Sum-rule bounds on the polarizability of BrCl

BrCl has a bond of 2.17 Å, with z pointing from Br to Cl. Ĥ is the Coulomb Hamiltonian of 8 electrons (44 more are frozen) in 8 orbitals: 5π⁴ 6π⁴ of Hartree–Fock (RHF) in aug-cc-pVDZ, and the 4 virtual combinations spanning their coupled response to an electric field along x. Its rounded integrals define a finite-basis problem, not the continuum one. Energies are in Eh, with totals counted from E(RHF) = −3031.864 Eh. The Fock levels are 5π −0.537 (67% on Cl), 6π −0.427 (66% on Br), v₁ 0.225, v₂ 0.334, v₃ 0.359 and v₄ 0.500. Percentages are uncertified weights of orbitals on atoms and, below, of vectors in excitations i → a of the RHF determinant (only the largest are listed).

ψ is the lowest of 468 ¹A₁ states (in C₂v). An excited state n, at ω above it, has strength s = |⟨n|X|ψ⟩|², where X sums the electrons' coordinates. Bound α_xx = 2Σs/ω in atomic units, from the sums m_k = Σsωᵏ, which are expectation values in ψ, and a sharp floor under ω. Bounds are rounded outwards. Widths are taken from the printed bounds; other table entries, intermediate steps and diagnostics use unrounded values.

X takes ψ into 432 excited ¹B₁ states, as 29% 5π → v₁, 25% 6π → v₂ and 15% 5π → v₃. The lowest (95% 6π → v₁) has ω ≥ Δ = 0.418. Both ψ and Δ come from an untimed diagonalization, and are then verified. The sums are m₀ = 7.61310, m₁ = 4.76340, m₂ = 3.03464 and m₃ = 1.96503. Putting every ω at Δ gives Unsöld's α_xx ≤ 2m₀/Δ = 15.226/0.418 ≈ 36.5. The mean is a₁ = m₁/m₀ = 0.62568, so by convexity α_xx ≥ 15.226/0.62568 ≈ 24.33. With the variance b₁² = m₂/m₀ − a₁² ≈ 0.00713, the worst case is a 2×2 matrix with elements a₁, b₁ and a* that has one level at Δ. That needs a* = 0.418 + 0.00713/(0.62568 − 0.418) ≈ 0.4523, so α_xx ≤ 15.226/(0.62568 − 0.00713/0.4523) ≈ 24.97. From m₃ the true element is a₂ ≈ 0.5965, and 15.226/(0.62568 − 0.00713/0.5965) > 24.808 is a lower bound again. In general the sums through m_2k fix k Lanczos steps, and α_xx = 2m₀/(a₁ − b₁²/(a₂ − b₂²/…)). As the derivatives of 1/ω alternate in sign, this is too low when cut off after a_k (Gauss), and too high when closed by the a* that puts a pole at Δ (Radau):
k | a_k | b_k | a* | α_xx ≥ | ≤ | width/middle
1 | 0.6257 | 0.08442 | 0.4523 | 24.33 | 24.97 | 2.6%
2 | 0.5965 | 0.1873 | 0.6612 | 24.808 | 24.857 | 0.20%
3 | 1.749 | 0.5592 | 0.7056 | 24.8257 | 24.8318 | 0.025%

The 3 steps take 0.9 ms. At k = 2, Gauss puts the rounded strengths 3.158 at 0.525 and 4.455 at 0.697, and Radau 0.715 at 0.418, 6.363 at 0.632 and 0.535 at 0.834. The uncertified spectrum's main lines are 1.51 at 0.514 (42% 5π → v₁), 0.998 at 0.549 (83% 6π → v₃) and 3.73 at 0.679 (67% 5π → v₃). Radau's pole at Δ gives 14% of its bound, but the real level only 4.0% of α_xx. The upper side has 54% of the unrounded slack. The oscillator strengths sum to 2m₁ = 9.53, against 8 active electrons, and Kirkwood's continuum formula 4m₀²/8 = 28.98 is no lower bound here: it exceeds the upper one.

For comparison, coupled Hartree–Fock with all electrons and all of aug-cc-pVDZ gives α_xx = 27.4 (uncertified). At a frequency ν < 0.418, 2/ω becomes 1/(ω − ν) + 1/(ω + ν). At k = 3, the ν² coefficient of α_xx lies in [70.43, 70.80], and α_xx(ν) in:
ν | k = 1 | k = 2 | k = 3
0.13 | [25.43, 26.32] | [26.054, 26.147] | [26.082, 26.097]
0.25 | [28.9, 31.2] | [30.21, 30.64] | [30.308, 30.397]
0.38 | [38.5, 59.4] | [43.4, 53.0] | [44.1, 47.5]

Changing Br–Cl from 2.17 Å, with new orbitals:
Br–Cl | Δ | m₀ | a₁ | b₁ | α_xx at k = 1 | at k = 3
1.90 Å | 0.384 | 7.424 | 0.6400 | 0.0909 | [23.19, 23.95] | [23.743, 23.754]
2.50 Å | 0.445 | 7.684 | 0.6098 | 0.0847 | [25.20, 25.83] | [25.7255, 25.7297]

So α_xx rises at each step from 1.90 Å to 2.50 Å.